Stability against breakup of p K⁺ d̄ μ⁻

Four point charges move in continuous three-dimensional space, with H = Σ pᵢ²/2mᵢ + Σᵢ<ⱼ qᵢqⱼ/rᵢⱼ and ħ = 1. Particles 1 to 4 are d̄, p, K⁺, μ⁻, with charges −1, +1, +1, −1 and masses 17.75, 8.88, 4.672, 1 in muon masses, so that energies are in muonic hartree. Only Coulomb forces act, and nothing decays. E is the bottom of the spectrum, at zero total momentum. Labels such as 12 name groups of particles. Is there a bound state, and by how much?

All bounds are rounded outwards (lower ones down, upper ones up). Percentages come from the printed numbers and, except the first trial function's, are rounded down.

By the HVZ theorem the continuum starts at the lowest breakup into two fragments. A trial energy proves binding only against lower bounds on those. A fragment with no attraction counts as 0, and a pair with attraction −g/r and ν = 1/mᵢ + 1/mⱼ has −g²/(2ν). Triples are bounded below by a verified local energy (Barta) or by their pairs. Upper bounds come from Gaussians or from their own breakups. Rounded outwards:
12 (d̄ p): g = 1, ν = 1/17.75 + 1/8.88, energy [−2.959445, −2.959444]
13 (d̄ K⁺): g = 1, ν = 1/17.75 + 1/4.672, energy [−1.849256, −1.849255]
24 (p μ⁻): g = 1, ν = 1/8.88 + 1, energy [−0.449393, −0.449392]
34 (K⁺ μ⁻): g = 1, ν = 1/4.672 + 1, energy [−0.411848, −0.411847]
123 (d̄ p K⁺): [−2.964960, −2.959444], not shown to be below its pair 12
124 (d̄ p μ⁻): [−2.965200, −2.959444], not shown to be below its pair 12
134 (d̄ K⁺ μ⁻): [−1.852240, −1.849255], not shown to be below its pair 13
234 (p K⁺ μ⁻): [−0.473290, −0.471229], at least 4.8% below its pair 24

The breakups are:
fragments | their charges | energy
12 + 34 | 0, 0 | [−3.371293, −3.371291]
124 + 3 | −1, +1 | [−2.965200, −2.959444]
123 + 4 | +1, −1 | [−2.964960, −2.959444]
13 + 24 | 0, 0 | [−2.298649, −2.298647]
134 + 2 | −1, +1 | [−1.852240, −1.849255]
234 + 1 | +1, −1 | [−0.473290, −0.471229]
14 + 23 | −2, +2 | 0
The lowest is 12 + 34.

A first trial function is exp(−Σ aᵢⱼrᵢⱼ²), with a₁₂ = 9.9, a₁₃ = 0.026, a₂₄ = 0.0029, a₃₄ = 0.19 and the rest zero. Its kinetic energy is (3/2)Σaν ≈ (3/2)(9.9 × 0.1690 + 0.026 × 0.2704 + 0.0029 × 1.113 + 0.19 × 1.214) ≈ 2.87. Each ⟨1/r⟩ is √(8/(πΩ)), where Ω is the pair's resistance in a network of conductances aᵢⱼ: Ω₁₂ = 0.1010, Ω₁₃ = 34.66, Ω₁₄ = 38.81, Ω₂₃ = 34.74, Ω₂₄ = 38.88, Ω₃₄ = 5.192. The potential energy is −5.021 − 0.2711 + 0.2562 + 0.2707 − 0.2559 − 0.7003 ≈ −5.72. The total, about −2.85, is 15% short of −3.371293.

Sums of such Gaussians, with every aᵢⱼ locally optimized as a random search adds terms, under a growing cap on their widths, give in ball arithmetic the upper bounds U. Margins are relative, and rounded down.
Gaussians | U | margin below −3.371293 | seconds
1 | −2.8589 | −15.2% | 0.07
3 | −3.2890 | −2.45% | 0.2
8 | −3.3625 | −0.261% | 0.7
20 | −3.370586 | −0.0210% | 1.5
60 | −3.371181 | −0.00333% | 3.1
200 | −3.371237 | −0.00167% | 12

The best U stays 5.4×10⁻⁵ above the fragments' upper bound, with ⟨r₂₄⟩ = 68 in the last trial state. So no binding is found, though these bounds don't exclude it. A separate splitting of H into triples gives E ≥ −3.487, so the binding energy is at most 0.116.